A particle in a polyiamond of 42 triangles

·· ·· ·· ▲A ·· ▲B ▼C ·· ·· ··
·· ·· ▲D ▼E ▲F ▼G ▲H ▼I ▲J ··
▼K ▲L ▼M ▲N ▼O ▲P ▼Q ▲R ▼S ··
▲T ▼U ▲V ▼W ▲X ▼Y ▲Z ▼a ▲b ··
·· ▲c ▼d ▲e ▼f ▲g ▼h ▲i ▼j ▲k
·· ▼l ▲m ▼n ▲o ▼p ·· ·· ·· ··

These equilateral triangles of side 1 are joined along their common edges. Bound the lowest eigenvalue λ₁ of the continuum −∇² with hard walls. How much must be known about the higher levels?

Bounds are rounded outwards (lower ones down, upper ones up), and the tabulated levels μ are rounded down and Ritz values up. Gaps come from the printed bounds.

The area is 21√3/2, so Faber–Krahn gives λ₁ ≥ 0.9990. Along the three lattice directions, chord lengths ℓ are at most (6, 5, 5) in O; (5, 5, 5) in P, Q, R, Y, Z, a and h; (6, 5, 4) in F, G, N, V, W and d. Each chord costs at least π²/ℓ², |∇ψ|² is 2/3 of the three squared derivatives' sum, and no triangle, listed or not, has a smaller Σ1/ℓ² than the first, so λ₁ ≥ (2π²/3)(1/36 + 1/25 + 1/25) ≥ 0.7091.

Crouzeix–Raviart functions are linear on each triangle and match only at edge midpoints. Their lowest level μ obeys μu = 16u − 4s, where s sums u over the other edges of an edge's two triangles. By Collatz–Wielandt, the largest s/u for any positive u on the 52 inner edges bounds μ from below:

edge | u | s | s/u ≤
AE | 21 | 29 + 48 = 77 | 3.667
BC | 9 | 30 | 3.334
BG | 30 | 9 + 54 + 48 = 111 | 3.700
DE | 29 | 21 + 39 + 48 = 108 | 3.725
DM | 39 | 29 + 47 + 70 = 146 | 3.744
EF | 48 | 21 + 29 + 54 + 75 = 179 | 3.730
FG | 54 | 30 + 48 + 75 + 48 = 201 | 3.723
FO | 75 | 48 + 54 + 87 + 91 = 280 | 3.734
GH | 48 | 30 + 54 + 33 + 61 = 178 | 3.709
HI | 33 | 48 + 61 + 13 = 122 | 3.697
HQ | 61 | 48 + 33 + 83 + 63 = 227 | 3.722
IJ | 13 | 33 + 13 = 46 | 3.539
JS | 13 | 13 + 35 = 48 | 3.693
KL | 24 | 47 + 42 = 89 | 3.709
LM | 47 | 39 + 24 + 42 + 70 = 175 | 3.724
LU | 42 | 24 + 47 + 27 + 57 = 155 | 3.691
MN | 70 | 39 + 47 + 87 + 89 = 262 | 3.743
NO | 87 | 75 + 70 + 89 + 91 = 325 | 3.736
NW | 89 | 70 + 87 + 81 + 95 = 333 | 3.742
OP | 91 | 75 + 87 + 83 + 96 = 341 | 3.748
PQ | 83 | 61 + 91 + 96 + 63 = 311 | 3.747
PY | 96 | 91 + 83 + 98 + 87 = 359 | 3.740
QR | 63 | 61 + 83 + 35 + 54 = 233 | 3.699
RS | 35 | 13 + 63 + 54 = 130 | 3.715
Ra | 54 | 63 + 35 + 66 + 37 = 201 | 3.723
TU | 27 | 42 + 57 = 99 | 3.667
UV | 57 | 42 + 27 + 81 + 62 = 212 | 3.720
VW | 81 | 89 + 57 + 62 + 95 = 303 | 3.741
Vd | 62 | 57 + 81 + 35 + 57 = 230 | 3.710
WX | 95 | 89 + 81 + 98 + 88 = 356 | 3.748
XY | 98 | 96 + 95 + 88 + 87 = 366 | 3.735
Xf | 88 | 95 + 98 + 69 + 67 = 329 | 3.739
YZ | 87 | 96 + 98 + 66 + 66 = 326 | 3.748
Za | 66 | 54 + 87 + 66 + 37 = 244 | 3.697
Zh | 66 | 87 + 66 + 56 + 38 = 247 | 3.743
ab | 37 | 54 + 66 + 18 = 138 | 3.730
bj | 18 | 37 + 18 + 10 = 65 | 3.612
cd | 35 | 62 + 12 + 57 = 131 | 3.743
cl | 12 | 35 + 9 = 44 | 3.667
de | 57 | 62 + 35 + 69 + 46 = 212 | 3.720
ef | 69 | 88 + 57 + 46 + 67 = 258 | 3.740
en | 46 | 57 + 69 + 21 + 23 = 170 | 3.696
fg | 67 | 88 + 69 + 56 + 38 = 251 | 3.747
gh | 56 | 66 + 67 + 38 + 38 = 209 | 3.733
gp | 38 | 67 + 56 + 17 = 140 | 3.685
hi | 38 | 66 + 56 + 18 = 140 | 3.685
ij | 18 | 18 + 38 + 10 = 66 | 3.667
jk | 10 | 18 + 18 = 36 | 3.600
lm | 9 | 12 + 21 = 33 | 3.667
mn | 21 | 46 + 9 + 23 = 78 | 3.715
no | 23 | 46 + 21 + 17 = 84 | 3.653
op | 17 | 38 + 23 = 61 | 3.589

So μ ≥ 16 − 4×356/95 = 96/95, from WX. Liu's bound 1/λ₁ ≤ 1/μ + (0.1893h)² allows for what such functions miss on triangles of side h. With h = 1 it gives λ₁ ≥ 0.9752. From above, take a continuous piecewise linear ψ with these values on the lattice with h = 1/2, where dots lie on the wall:

                 ·       ·   ·   ·
               ·   ·   ·   1   ·
             ·   2   ·   3   ·   ·   ·
           ·   5   7   8   7   5   3   ·
 ·   ·   ·   7  11  13  13  11   7   3   ·
   ·   2   7  13  17  18  16  12   6   ·
     ·   6  12  17  20  19  16   9   ·
   ·   3   8  15  19  20  18  13   6   ·
 ·   ·   ·  10  15  18  17  13   8   3   ·
       ·   5  11  14  13  10   6   3   1   ·
     ·   2   6   9   9   7   ·   ·   ·   ·   ·
       ·   2   4   5   4   ·
         ·   ·   ·   ·   ·

With Σψ² = 7497 and Σψψ′ = 20695 over neighbouring pairs, λ₁ ≤ 32(22491 − 20695)/(22491 + 20695) ≤ 1.331. On finer meshes, the same two methods give:

h | edges | μ | lower | upper | gap/upper | time
1/2 | 230 | 1.177 | 1.164 | 1.321 | 12% | 20 ms
1/4 | 964 | 1.215 | 1.211 | 1.268 | 4.5% | 30 ms
1/8 | 3944 | 1.229 | 1.228 | 1.251 | 1.8% | 0.1 s
1/16 | 15952 | 1.23545 | 1.2352 | 1.2436 | 0.68% | 1.4 s (also bounding λ₂ to λ₅)

The finest mesh also proves λ₂ ≥ ρ = 2.84. For a normalized trial state u of energy Λ < ρ and a field σ with div σ = −Λu, let η² = ∫|σ − ∇u|². Lehmann–Goerisch gives 1/λ₁ ≤ 1/Λ + ρη²/(Λ²(ρ − Λ)).

degree | triangles | η² | lower | upper Λ | gap/upper | time
2 | 168 | 0.0154 | 1.223 | 1.2503 | 2.2% | 20 ms
4 | 168 | 0.0038 | 1.2350 | 1.2418 | 0.55% | 40 ms
2 | 316, graded | 0.00206 | 1.2375 | 1.2412 | 0.30% | 30 ms
4 | 464, graded | 1.8×10⁻⁵ | 1.239345 | 1.2393773 | 0.0026% | 90 ms

Keep degree 4 without grading, whose lowest Ritz values are 1.2418, 2.856, 3.293 and 4.758. With n states, ρ must bound level n + 1 and exceed the n-th of these.

n | source of ρ | ρ | λ₁ ≥ | gap/1.2418
1 | two equal discs (Krahn–Szegő) | 1.99 | 1.2317 | 0.81%
1 | h = 1/2 | 2.64 | 1.2346 | 0.58%
1 | h = 1/4 | 2.77 | 1.2348 | 0.56%
1 | h = 1/16 | 2.84 | 1.2350 | 0.55%
2 | h = 1/16 | 3.27 | 1.2356 | 0.50%
4 | h = 1/16 | 5.75 | 1.2368 | 0.40%